Anisotropic Rabi model: fourth level of a sector

A doublet (σz = ±1, σ₊ = σ₋† = |↑⟩⟨↓|) couples to an untruncated oscillator a. In units of a's quantum,
H = a†a + σz + 0.2(aσ₊ + a†σ₋) + 0.8(a†σ₊ + aσ₋).
Enclose the fourth-lowest eigenvalue E among the states that H connects to |0,↓⟩ (no quanta).

Bounds are rounded outwards (lower ones down, upper ones up). Gaps come from the printed numbers.

aσ₊ annihilates |0,↓⟩, and a†σ₊ and a†σ₋ alternately generate |0,↓⟩, |1,↑⟩, |2,↓⟩, |3,↑⟩, |4,↓⟩, …. In this chain d(n) = ⟨n|H|n⟩ and β(n) = ⟨n−1|H|n⟩², counting sites from 0.
|2j,↓⟩: d(2j) = 2j − 1, β(2j) = 0.04(2j).
|2j+1,↑⟩: d(2j+1) = (2j+1) + 1 = 2j + 2, β(2j+1) = 0.64(2j+1).
Thus d = −1, 2, 1, 4, 3, 6, 5, 8, … and β = 0, 0.64, 0.08, 1.92, 0.16, 3.2, 0.24, 4.48, ….

For any weight q > 0, a link can lower the energy by at most qψ(n)² + (β/q)ψ(n−1)², by a completed square. So H ≥ diag R, with R(n) = d(n) − q(n) − β(n+1)/q(n+1) and q(0) = 0. For the tail, q(2j) = 0.25(2j) and q(2j+1) = 0.64(2j+1) give
R(2j) = 2j − 1 − 0.25(2j) − 1 = 1.5j − 2,
R(2j+1) = 2j + 2 − 0.64(2j+1) − 0.16 = 0.72j + 1.2.
Beyond site 7, R(n) ≥ R(8) = 4 ≥ x = 2.239, so there the pivots of H − x, eliminated inwards by p(n) = d(n) − x − β(n+1)/p(n+1), are at least q(n). From q(8) = 2, rounding down:
p(7): 5.761 − 0.32/2 → 5.601
p(6): 2.761 − 4.48/5.601 → 1.961
p(5): 3.761 − 0.24/1.961 → 3.638
p(4): 0.761 − 3.2/3.638 → −0.119
p(3): 1.761 + 0.16/0.119 → 3.105
p(2): −1.239 − 1.92/3.105 → −1.858
p(1): −0.239 + 0.08/1.858 → −0.196
p(0): −3.239 + 0.64/0.196 → 0.026
With three negative pivots, Sylvester's law of inertia allows at most three levels below x, so E ≥ 2.239.

Cutting the chain after site 7 can only raise each level (Ritz). At x = 2.241, rounding up:
p(7): 5.759 → 5.759
p(6): 2.759 − 4.48/5.759 → 1.982
p(5): 3.759 − 0.24/1.982 → 3.638
p(4): 0.759 − 3.2/3.638 → −0.12
p(3): 1.759 + 0.16/0.12 → 3.093
p(2): −1.241 − 1.92/3.093 → −1.861
p(1): −0.241 + 0.08/1.861 → −0.198
p(0): −3.241 + 0.64/0.198 → −0.008
Four are negative, so E < 2.241.

Likewise, with more digits and enough sites to converge, for levels 1 to 5:
level | uncoupled | lower | upper
1 | −1 | −1.2027 | −1.2026
2 | 1 | 0.4132 | 0.4133
3 | 2 | 2.1004 | 2.1005
4 | 3 | 2.2404 | 2.2405
5 | 4 | 3.8390 | 3.8391
Levels 3 and 4 stay at least 0.139 apart.

Levels 3 to 5 have the mean spacing D ≈ 0.869. Each row is a separate certificate, whose pivots keep more digits than the worked ones.
last site kept | lower (pivots) | upper (chain cut there) | gap/D | time
3 | 1.00 (tail) | 4.55 | 4.1 | 3 ms
4 | 2.23 | 2.93 | 0.81 | 3 ms
5 | 2.2400 | 2.2420 | 0.0023 | 4 ms
6 | 2.24032 | 2.24087 | 6.3e-4 | 4 ms
8 | 2.2404756 | 2.2404773 | 2.0e-6 | 3 ms
9 | 2.240476102 | 2.240476131 | 3.3e-8 | 3 ms
(tail): set by the least R further out.

The uncertified eigenvector's largest weights are 86.7% on |1,↑⟩, 5.3% on |0,↓⟩ and 4.5% on |4,↓⟩, with ⟨a†a⟩ ≈ 1.16 and ⟨σz⟩ ≈ 0.764.